A two-dimensional donor with Rashba coupling, in a Zeeman field

In effective atomic units, H = ½p² + 1.5(σ_xp_y − σ_yp_x) − σ_z − 1/r, with Pauli matrices σ. Enclose E, the second level with J_z = L_z + σ_z/2 = 1/2, in the 2D continuum.

Bounds, including intermediate ones, are rounded outwards (lower ones down, upper ones up), and each ε up to which W ≥ 0 is proved is rounded down. Gaps and percentages come from the printed numbers.

Without the attraction, H₀ has the lowest band ½p² − √((1.5p_y)² + (1.5p_x)² + 1²). At its minimum the spin makes an angle with the field whose cosine is 4/9, and the energy is E₀ = −1.5²/2 − 1²/4.5 = −97/72.

Giving 0.155p² to the attraction puts its second level in this sector, n = 3/2, at −(2/9)/0.31. Then the band of H₀ − 0.155p² starts at −1.5²/1.38 − 0.69·1²/4.5 ≥ −1.7838. Together, E ≥ −2.5007.

To prove E ≥ ε, show that H − ε has at most one negative eigenvalue. For a share t of the kinetic energy, write H − ε = [t(p² + λ²)/2 − 1/r] + W. The bracket is diagonal in the Sturmians, which are Coulomb functions with the common exponent λ and ⟨1/r⟩ = 1. Its entries are tλn − 1, with n = radial nodes + |m| + ½, so only the first few are negative. If W ≥ 0, then W ≥ WP(PWP)⁻¹PW for any projector P (Aronszajn), and with P on a few Sturmians that leaves a finite matrix.

Now P takes all Sturmians with n ≤ N. The upper bound is Rayleigh–Ritz's in the same shells, with its own λ, and both are checked in interval arithmetic.
N | functions | λ | t | lower | upper | gap/binding | seconds, given λ
3/2 | 3 | 1.4 | 0.34 | −2.19 | −1.22 | 2.0 | 0.009
5/2 | 5 | 1.8 | 0.22 | −1.98 | −1.67 | 0.65 | 0.009
9/2 | 9 | 1.8 | 0.18 | −1.850 | −1.801 | 0.10 | 0.009
13/2 | 13 | 1.8 | 0.173 | −1.8265 | −1.8206 | 0.012 | 0.01
19/2 | 19 | 1.5 | 0.205 | −1.823462 | −1.82326 | 4.2e-4 | 0.01
27/2 | 27 | 1.5 | 0.205 | −1.82337497 | −1.8233730 | 4.1e-6 | 0.01
39/2 | 39 | 2 | 0.15 | −1.8233741385 | −1.8233741371 | 2.9e-9 | 0.01
The binding energy obeys 0.4761519148 ≤ E₀ − E ≤ 0.4761519163, and relative gaps use its lower end. The earlier lower bound falls short of the best upper one by 142% (shared kinetic energy).

At N = 19/2 and λ = 1.5, a small t leaves more Sturmians with tλn < 1, and a large t makes W ≥ 0 fail sooner:
t | 1/(tλ) | W ≥ 0 is proved up to ε = | lower
0.02 | 33.3 | −1.3883 | none found
0.05 | 13.3 | −1.4516 | none found
0.1 | 6.67 | −1.5625 | −1.82436
0.205 | 3.25 | −1.8224 | −1.823462
0.4 | 1.67 | −2.4584 | −2.459

The best Ritz function's moments (uncertified) are ⟨1/r⟩ ≈ 0.787, ⟨r⟩ ≈ 1.65, ⟨σ_xp_y − σ_yp_x⟩ ≈ −1.16 and ⟨σ_z⟩ ≈ 0.561. The weights of abs(m) = 0 and 1 are 0.7804 and 0.2196.

Other levels, bounded the same way:
sector | level | lower | upper | level − E ≥ | ≤
J_z = −1/2 | 1 | −3.52459 | −3.52458 | −1.70122 | −1.70120
J_z = 3/2 | 1 | −2.15619 | −2.15618 | −0.33282 | −0.33280
J_z = −3/2 | 1 | −2.00533 | −2.00531 | −0.18196 | −0.18193
J_z = 1/2 | 1 | −4.37822 | −4.37812 | −2.55485 | −2.55474

Varying the Zeeman field:
Zeeman field | E₀ | binding at least | at most
0 | −1.125 | 0.38684 | 0.38685
0.5 | −85/72 | 0.42113 | 0.42114
1 | −97/72 | 0.47615 | 0.47616
2 | −145/72 | 0.52918 | 0.52919
4 | −4 | 0.37122 | 0.37123
So the binding energy isn't monotonic in it.